A donor in a parabolic dot and a tilted magnetic field

The dot has frequency 2 along an axis at sin²θ = 0.36 to z, and 0.5 across it, and B = 2 lies along z. In effective atomic units and without spin, H = ½(p + A)² + 0.8x² + 0.125y² + 1.325z² + 1.8xz − 1/r, with A = (−y, x, 0). Enclose E, the lowest level with odd parity under inversion, in the 3D continuum.

Bounds, including intermediate ones, are rounded outwards (lower ones down, upper ones up). Gaps and percentages come from the printed numbers.

Expanded, H = H₀ − 1/r with H₀ = ½p² + 1.3x² + 0.625y² + 1.325z² + 1.8xz + L_z. Its normal modes have Ω⁶ − 8.5Ω⁴ + 12.6625Ω² − 0.25 = 0, or Ω = 0.1415, 1.378 and 2.566, with one quantum of 0.1415 for the odd parity. So its spectrum in the sector starts at E₀ ≈ 2.184.

By the diamagnetic inequality, 0.265(p + A)² − 1/r ≥ −0.5/0.53. The rest of H is at least 1.3626, so E ≥ 0.4192. Giving 0.095p² to the attraction puts its level n = 2 at −0.125/0.19. Then H₀ − 0.095p² has Ω⁶ − 7.265Ω⁴ + 8.8749Ω² − 0.0031033 = 0, or Ω = 0.018702, 1.2464 and 2.3898, with one quantum of 0.018702 for the odd parity, so it's at least 1.8461. Together, E ≥ 1.1882. From above, the trial function r e^(−λr) with nℓ, m = 2p, −1 has ⟨H⟩ = 0.5λ² − 0.5λ − 1 + 7.7625/λ², and λ = 2.1 gives E ≤ 1.9153.

To prove E ≥ ε, show that H − ε has no negative eigenvalue. For a share t of the kinetic energy, write H − ε = [t(p² + λ²)/2 − 1/r] + W. The bracket is diagonal in the Sturmians, which are Coulomb functions with the common exponent λ and ⟨1/r⟩ = 1. Its entries are tλn − 1, with n = radial nodes + ℓ + 1, so only the first few are negative. If W ≥ 0, then W ≥ WP(PWP)⁻¹PW for any projector P (Aronszajn), and with P on a few Sturmians that leaves a finite matrix.

Now P takes all Sturmians with n ≤ N. The upper bound is Rayleigh–Ritz's in the same shells, with its own λ, and both are checked in interval arithmetic.
N | functions | λ | t | lower | upper | gap/binding | seconds, given λ
2 | 3 | 2.5 | 0.179 | 1.311 | 1.78 | 0.56 | 0.05
3 | 6 | 3.5 | 0.1095 | 1.326 | 1.59 | 0.32 | 0.04
4 | 16 | 3 | 0.1365 | 1.337 | 1.414 | 0.092 | 0.06
6 | 47 | 4 | 0.0866 | 1.3467 | 1.3572 | 0.013 | 0.1
8 | 104 | 4 | 0.08639 | 1.34878 | 1.3504 | 0.0019 | 0.3
11 | 250 | 5 | 0.05898 | 1.349192 | 1.349284 | 1.1e-4 | 2
14 | 511 | 5 | 0.05898 | 1.3492311 | 1.3492390 | 9.5e-6 | 8
With E₀ ≈ 2.18380543, the binding energy obeys 0.8345664 ≤ E₀ − E ≤ 0.8345744, and relative gaps use its lower end. The earlier lower bounds fall short of the best upper one by 111% (diamagnetic inequality) and 19% (shared kinetic energy). For a host like GaN (mass 0.22, permittivity 9.5) the energy unit is 66.3 meV, so this level lies about 55.3 meV below E₀ at 252 T.

Keeping only the lowest angular momenta, at N = 11 and the same λ, with t searched afresh:
max ℓ | its weight in ψ at N = 14 (uncertified) | lower | upper
1 | 0.9315 | 1.329 | 1.53
3 | 0.0634 | 1.3478 | 1.370
5 | 0.0047 | 1.34900 | 1.3515
7 | 3.6e-4 | 1.349152 | 1.34948

The best Ritz function's moments (uncertified), with the first trial's in brackets, are ⟨1/r⟩ ≈ 0.884 (1.05), ⟨x²⟩ ≈ 0.626 (0.680), ⟨y²⟩ ≈ 0.844 (0.680), ⟨z²⟩ ≈ 0.455 (0.340), ⟨xz⟩ ≈ −0.302 (0) and ⟨L_z⟩ ≈ −1.01 (−1.00).

Varying a factor on the confining frequencies:
factor | E₀ | binding at least | at most
0.3 | 1.283 | 0.724 | 0.754
0.7 | 1.763 | 0.79156 | 0.79162
1 | 2.184 | 0.83456 | 0.83458
1.4 | 2.804 | 0.89248 | 0.89267

The sector's lowest level of H + gz² is concave in g, and its slope is the mean ⟨z²⟩. So the chords between lower bounds at ±g and E ≤ 1.3492390 enclose that mean.
g | lower at g | lower at −g | mean ≥ | ≤
0.04 | 1.3670755 | 1.3306586 | 0.445 | 0.465
0.004 | 1.3510439 | 1.3474002 | 0.4512 | 0.4597
0.0004 | 1.3494113 | 1.3490520 | 0.430 | 0.468